17 + 7 unequal charges on the sphere S³ with the inverse-cube repulsion 1/r³

24 classical particles lie on the unit sphere in ℝ⁴: 17 of kind A with charge q = 1 and 7 of kind B with charge q = 10. A pair at chord distance r has the energy qq′ times 1/r³. Enclose the lowest total energy E₀.

Bounds are rounded outwards (lower ones down, upper ones up). Unless stated otherwise, gaps come from the printed bounds.

With t = x·y = 1 − r²/2, two unit charges have f(t) = 1/(2 − 2t)^(3/2). The zonal polynomials of S³ are P₁ = t, P₂ = (4t² − 1)/3, P₃ = 2t³ − t, P₄ = (16t⁴ − 12t² + 1)/5, … By the addition theorem, Σ_ij z_i z_j P_k(t_ij) ≥ 0 for any weights z.

First take z = q. Then any h = Σ c_k P_k ≤ f with c₁, c₂, … ≥ 0 gives E₀ ≥ [7569c₀ − 717h(1)]/2, as Σq = 87 and Σq² = 717. That is the Delsarte–Yudin problem for M = 2523/239 ≈ 10.556 equal particles. If their low multipoles vanished, a particle's partners would have Σ t^j = M⟨t^j⟩ − 1, with the uniform average ⟨t^j⟩, that is −1, 1.6391, −1, 0.3196, … The best h of degree m touches f at the nodes t of their Gauss or Radau rule, with weights w, and proves 358.5 Σ w f. The table uses the unrounded t and w.
m | t (w) | f(t) | lower bound
1 | −0.105 (9.56) | 0.3045 | 1043
2 | −1 (1.59), 0.075 (7.96) | 0.1250, 0.3972 | 1205
3 | −0.703 (2.96), 0.164 (6.6) | 0.1590, 0.4621 | 1262

A single h touches f at the same t for all pairs, whatever their charges. Instead give pairs of the kinds a and b their own h_ab = c_ab + Σ G_k[a, b] P_k ≤ f. If the matrices G_k are positive semidefinite, each multipole term T_k = ½ Σ_ij q_i q_j G_k[a_i, a_j] P_k(t_ij) is nonnegative, and E is a constant plus Σ_pairs qq′(f − h_ab) + Σ T_k. A certificate of degree 4, checked in interval arithmetic, is
h_AA = 0.6635 + 1.545 P₁ + 1.836 P₂ + 1.709 P₃ + 0.878 P₄
h_AB = 0.5992 + 1.015 P₁ + 0.879 P₂ + 0.478 P₃ + 0.1 P₄
h_BB = 0.4912 + 0.667 P₁ + 0.421 P₂ + 0.134 P₃ + 0.012 P₄
The G_k pass an exact positivity test, with determinants 0.00029, 0.00032, 0.00052, 0.00054. The constant is qq′c_ab for each pair, less ½q² Σ_k G_k[a, a] for each particle:
E₀ ≥ 136 × 0.6635 + 1190 × 0.5992 + 2100 × 0.4912 − 8.5 × 5.968 − 350 × 1.234 = 1352.176.

Semidefinite programs give the best certificates. The middle columns are the dual optimum's nearest shell with at least 0.05 partners, as t (partners), and are uncertified.
degree | A around A | A around B | B around B | lower bound | seconds
1 | 0.065 (16) | −0.038 (17) | −0.153 (6) | 1051 | 0.08
2 | 0.339 (11.2) | 0.183 (14.38) | −0.012 (5.06) | 1228 | 0.1
4 | 0.664 (5.1) | 0.37 (10.3) | 0.012 (4.74) | 1353.4 | 0.2
5 | 0.686 (4.13) | 0.397 (9.82) | 0.011 (4.7) | 1365.4 | 0.2
6 | 0.695 (3.15) | 0.422 (9.52) | 0.022 (4.31) | 1374.94 | 0.3
10 | 0.696 (2.97) | 0.428 (9.38) | 0.023 (4.26) | 1376.64 | 0.5
18 | 0.696 (2.97) | 0.428 (9.37) | 0.023 (4.25) | 1376.67 | 0.9

The best of 800 numerical descents has its nearest pairs in these ranges (up to four in a row).
pairs | t (partners) | energy of all such pairs
A around A | 0.74 to 0.7 (2.35), 0.49 (1.41), 0.39 (1.41), 0.23 (0.94) | 91.36
A around B | 0.48 to 0.45 (8), 0.08 (0.86), −0.33 (3.43), −0.54 (3.43) | 637.25
B around B | 0.01 (3.43), −0.08 (1.71), −0.99 (0.86) | 655.08
So 1376.67 ≤ E₀ ≤ 1383.69. Relative to the upper bound, the gap is 8.8% with a single h of degree 3, and with matrices 24% at degree 1, 11% at 2, 2.2% at 4, 1.3% at 5, 0.63% at 6, 0.51% at 10 and 0.51% at 18.

From unrounded values, the last gap comes from f − h on AB pairs (26%), f − h on AA pairs (18%), T₇ (18%), T₅ (8%) and other terms, each no larger (30% in all). In the degree-18 certificate, the top eigenvectors of G₁, G₂, …, times the charges, weight a B 5.94, 4.21, 2.43, 0.74, −0.71, −1.72, −1.81 times as much as an A, against the charge ratio 10.